Building a superpotential for a potential that changes its power, one function at a time

In the continuum in three dimensions, H = −∇² + V(r) (ħ = 1, mass ½), with V(r) = 30r⁴/(1 + r²). Bound the lowest level E with ℓ = 0 and with ℓ = 1 by factorizing H. Errors are relative to the kinetic energy.

Bounds are rounded outwards (lower ones down, upper ones up). Errors come from the printed numbers, unless stated otherwise; those marked "under" are worst cases, rounded up.

For ℓ = 0 and any φ(r), let A = d/dr − 1/r + φ. On reduced radial functions H = A†A + L, where L = V + φ′ + 2φ/r − φ², so E ≥ inf L (Barta), as A†A ≥ 0. If the solution of Au = 0 has a finite norm and energy, it gives the upper bound ⟨L⟩. Maximizing inf L is a convex problem. Of 33 candidate terms, each step adds the one that does best and can be rounded and proved in interval arithmetic, with near ties going to the shorter formula. A few of the others, picked by rank, are compared with it, using unrounded and uncertified optima. The tables give each step's bounds, L at a few radii, and the time to round and prove the lower bound. Errors are measured from the middle of the node count's interval.

1. Alone, r leaves an error of 14%. Using r/√(4 + r²) instead would make it 1.4 times as large, and using r/(4 + r²) instead would make it 1.8 times as large. With φ = 3.8r, L = 11.4 − 14.44r² + 30r⁴/(1 + r²) ≥ 9.05, tightest at r ≈ 0.62. Here u = r exp(−1.9r²).
2. Adding r/(1 + r²) removes 99% of the error. That gain would be 91% as large with r e^(−r²), under 1% with e^(−r) and under 1% with a constant. With φ = 5.477r − 2.162r/(1 + r²), L = 16.431 − 29.997529r² − 6.486/(1 + r²) + 23.682548r²/(1 + r²) + 30r⁴/(1 + r²) − 0.350244r²/(1 + r²)² ≥ 9.9222, tightest at r ≈ 0.58. Here u = r (1 + r²)^(1.081) exp(−2.7385r²).
3. Adding r/√(1 + r²) removes 96% of the error. That gain would be 99% as large with r/(4 + r²), under 1% with e^(−r) and under 1% with a constant. With φ = 5.442r − 2.243r/(1 + r²) + 0.11086r/√(1 + r²), L = 16.326 − 29.615364r² + 0.33258/√(1 + r²) − 1.20660024r²/√(1 + r²) − 6.729/(1 + r²) + 24.4005220604r²/(1 + r²) + 30r⁴/(1 + r²) + 0.38645796r²/(1 + r²)^(3/2) − 0.545049r²/(1 + r²)² ≥ 9.92856, tightest at r ≈ 0.40 and 0.92.
4. Adding r/(4 + r²) removes 94% of the error. That gain would be 99% as large with r e^(−4r²). With φ = 5.4145r − 2.3552r/(1 + r²) + 0.4096r/√(1 + r²) − 0.63704r/(4 + r²), φ′ = 5.4145 + 2.3552(1 + r)(r − 1)/(1 + r²)² + 0.4096/(1 + r²)^(3/2) + 0.63704(2 + r)(r − 2)/(4 + r²)² and L ≥ 9.928794, tightest at r ≈ 0.38 and 0.81.

A validated node count gives 9.92880940 < E < 9.92880941, with a kinetic energy near 6.12.
step | lower | error | upper | error | L(0.1) | L(0.32) | L(0.55) | L(0.8) | L(1) | time
1 | 9.05 | 14% | 10.002 | 1.2% | 11.26 | 10.21 | 9.14 | 9.65 | 11.96 | 10 ms
2 | 9.9222 | 0.11% | 9.9288112 | 0.000029% | 9.9433 | 9.9314 | 9.9224 | 9.9290 | 9.9442 | 60 ms
3 | 9.92856 | 0.0041% | 9.928809428 | under 5×10⁻⁷% | 9.92942 | 9.92865 | 9.92873 | 9.92872 | 9.92874 | 0.1 s
4 | 9.928794 | 0.00025% | 9.928809409 | under 2×10⁻⁷% | 9.928896 | 9.928799 | 9.928810 | 9.928796 | 9.928834 | 0.3 s

Refitting without one term multiplies the final unrounded error by 8300 (r), 1900 (r/(1 + r²)), 23 (r/√(1 + r²)) and 17 (r/(4 + r²)). At step 3 the dual optimum (uncertified), the lowest-energy distribution that these terms can't rule out, puts probabilities 0.70 and 0.30 at r ≈ 0.429 and 0.893. Its ⟨r⟩ ≈ 0.568 and ⟨V⟩ ≈ 3.78 compare with the true 0.563 and 3.81.

For ℓ = 1, L = V + φ′ + 4φ/r − φ².

1. Alone, r leaves an error of 8.0%. Using r/√(4 + r²) instead would make it 1.6 times as large, and using r/(4 + r²) instead would make it 2.2 times as large. With φ = 4.3r, L = 21.5 − 18.49r² + 30r⁴/(1 + r²) ≥ 17.15, tightest at r ≈ 0.78. Here u = r² exp(−2.15r²).
2. Adding r/(1 + r²) removes 99.7% of the error. That gain would be 95% as large with r e^(−r²). With φ = 5.469r − 1.8633r/(1 + r²), L = 27.345 − 29.909961r² − 9.3165/(1 + r²) + 20.3807754r²/(1 + r²) + 30r⁴/(1 + r²) + 0.25471311r²/(1 + r²)² ≥ 18.0285, tightest at r ≈ 0 and 0.82. Here u = r² (1 + r²)^(0.93165) exp(−2.7345r²).
3. Adding r e^(−4r²) removes 92% of the error. That gain would be 93% as large with r/(0.25 + r²). With φ = 5.4736r − 1.8709r/(1 + r²) + 0.0037r e^(−4r²), L = 27.368 − 29.96029696r² − 9.3545/(1 + r²) + 20.48111648r²/(1 + r²) + 30r⁴/(1 + r²) + 0.24153319r²/(1 + r²)² + 0.0185e^(−4r²) − 0.07010464r²e^(−4r²) + 0.01384466r²e^(−4r²)/(1 + r²) − 0.00001369r²e^(−8r²) ≥ 18.03054, tightest at r ≈ 0.55 and 0.94.

A validated node count gives 18.0307220 < E < 18.0307222, with a kinetic energy near 11.0.
step | lower | error | upper | error | L(0.2) | L(0.49) | L(0.71) | L(0.96) | L(1) | time
1 | 17.15 | 8.0% | 18.069 | 0.35% | 20.81 | 18.46 | 17.25 | 17.72 | 18.01 | 10 ms
2 | 18.0285 | 0.020% | 18.03072258 | under 6×10⁻⁶% | 18.0299 | 18.0313 | 18.0292 | 18.0299 | 18.0309 | 60 ms
3 | 18.03054 | 0.0017% | 18.03072213 | under 2×10⁻⁶% | 18.03153 | 18.03058 | 18.03062 | 18.03055 | 18.03058 | 0.2 s

At step 3 the dual optimum (uncertified), the lowest-energy distribution that these terms can't rule out, puts probabilities 0.543 and 0.457 at r ≈ 0.521 and 0.963. Its ⟨r⟩ ≈ 0.723 and ⟨V⟩ ≈ 7.06 compare with the true 0.722 and 7.07.

These factorizations alone put the excitation energy between 8.10173 and 8.10193.